Band bottom of a body-centred tetragonal array of quantum dots with space group I4₁

A particle in the infinite continuum has H = −∇²/(4π²) + V. The cell is spanned by perpendicular vectors of lengths 1, 1 and 1.25, with the extra translation (1/2, 1/2, 1/2). With centres in fractional coordinates, V = −4 in balls of radius 0.09 centred at (0.15, 0.15, 0.15), (0.15, 0.35, 0.4), (0.35, 0.15, 0.9) and (0.35, 0.35, 0.65); V = −4 in balls of radius 0.19 centred at (0, 0.2, 3/4), (0, 0.8, 3/4), (0.2, 1/2, 0) and (0.3, 0, 1/2); and V = 0 elsewhere. Bound its least energy E₀.

Bounds are rounded outwards (lower ones down, upper ones up), and each term in a sum's upper bound is rounded up. Percentage widths come from the printed numbers.

The balls fill f = 8×(4π/3)×0.09³/1.25 ≈ 0.019543 and 8×(4π/3)×0.19³/1.25 ≈ 0.18388 of the cell. So ⟨V⟩ ≈ −0.8137, its variance is σ² ≈ 2.5927, and −4 ≤ E₀ ≤ −0.813. Wave vectors are listed in the reciprocal basis, so exp(2πi G·r) is periodic for integers G = (h, j, l) with h + j + l even, and |G|² = h² + j² + 0.64l². The ground state is periodic, and every wave but the constant has kinetic energy t = |G|² ≥ 1.64. Temple's bound fails, since 1.64 − 4 doesn't exceed ⟨V⟩. Capping all those t at 1.64 lowers H to 1.64 + V minus 1.64 times the projector on the constant. So E is a lower bound if 1.64 + V − E is positive, with harmonic mean at least 1.64. At E = −2.832 that mean is 1/(0.019543/0.472 + 0.18388/0.472 + 0.796577/4.472) ≈ 1.6417.

The Fourier coefficients are V(G) = Σ V f F S, where F = 3(sin x − x cos x)/x³ at x = 2π|G| × radius, and S is the mean of exp(−2πi G·r) over the centres. Let w sum |V(G)|² over a set of equivalent G, so that by Parseval the w total σ². Among the first shells, it vanishes for (0, 0, 2). Off the constant, H ≥ t − 4, so by the Schur complement any E below −2.36 with Σ w/(t − 4 − E) ≤ ⟨V⟩ − E is a lower bound. Try E = −2.747, with F and w calculated from unrounded values:

G | count | t | x | F | S | w | w/(t − 1.253) ≤
(1, 0, 1) | 8 | 1.64 | 0.72, 1.53 | 0.949, 0.785 | −0.065 − 0.411i, 0.155 + 0.5i | 0.590445 | 1.5257
(1, 1, 0) | 4 | 2 | 0.80, 1.69 | 0.937, 0.742 | −0.655, 0 | 0.00920 | 0.0124
(2, 0, 0) | 4 | 4 | 1.13, 2.39 | 0.878, 0.535 | −0.309, 0.095 | 0.00107 | 0.0004
(1, 1, 2) | 8 | 4.56 | 1.21, 2.55 | 0.862, 0.484 | −0.107 − 0.329i, −0.309 | 0.114 | 0.0345
(2, 1, 1) | 8 | 5.64 | 1.34, 2.84 | 0.831, 0.396 | −0.042 + 0.557i, 0.405 + 0.155i | 0.1584 | 0.0362
(1, 2, 1) | 8 | 5.64 | 1.34, 2.84 | 0.831, 0.396 | −0.517 + 0.212i, 0.155 − 0.405i | 0.0874 | 0.0200
(2, 0, 2) | 8 | 6.56 | 1.45, 3.06 | 0.805, 0.329 | 0, −0.905 | 0.3822 | 0.0721

The remaining 1.25, or 48% of σ², has t ≥ 6.76 and adds at most 0.2270. The total, 1.9283, is under ⟨V⟩ − E ≥ 1.9333, so E₀ ≥ −2.747, which beats −2.832.

Now keep all waves below t = Λ, and write [g] for a function's matrix in them. Schur's bound subtracts ([V²] − [V]²)/(Λ − 4 − E) from [V]. Capping the kinetic energy at Λ replaces [V] by [1/(Λ + V − E)]⁻¹ − Λ + E, since a positive g is at least [1/g]⁻¹. Either way, E is a lower bound if t plus that matrix has no eigenvalue below E.

waves | Λ | Ritz (upper) | Schur | capped | width/(⟨V⟩ − E₀) | time
1 | 1.64 | −0.81 | −3.38 | −2.84 | 264% | 6 ms
15 | 4 | −1.17 | −2.57 | −2.10 | 121% | 8 ms
59 | 8 | −1.48 | −1.83 | −1.73 | 32% | 19 ms
161 | 16 | −1.566 | −1.644 | −1.636 | 9.1% | 84 ms
395 | 29 | −1.577 | −1.609 | −1.606 | 3.8% | 0.8 s
1001 | 52.8 | −1.583 | −1.596 | −1.596 | 1.7% | 10 s

So −1.596 ≤ E₀ ≤ −1.583. The table's percentages take ⟨V⟩ − E₀ as 0.7693. From 161 waves on, the width falls about as Λ^−1.4. The Ritz state has kinetic energy 0.81, and 0.45% and 59% of its weight in the two sets of balls, which fill 2.0% and 18%.

Second-order perturbation theory has Σw/t ≈ 0.3600 + 0.0046 + 0.0003 + 0.0250 + 0.0281 + 0.0155 + 0.0583, plus at most 0.1850. Its energy, in [−1.491, −1.305], is provably too high.

At other strengths:

V scaled by | ⟨V⟩ | capped, one wave | E₀ from 395 waves
−1 | 0.814 | 0.247 | [0.4624, 0.4719]
0.25 | −0.203 | −0.341 | [−0.2443, −0.2428]
1 | −0.814 | −2.832 | [−1.606, −1.577]
4 | −3.255 | −14.723 | [−11.68, −11.44]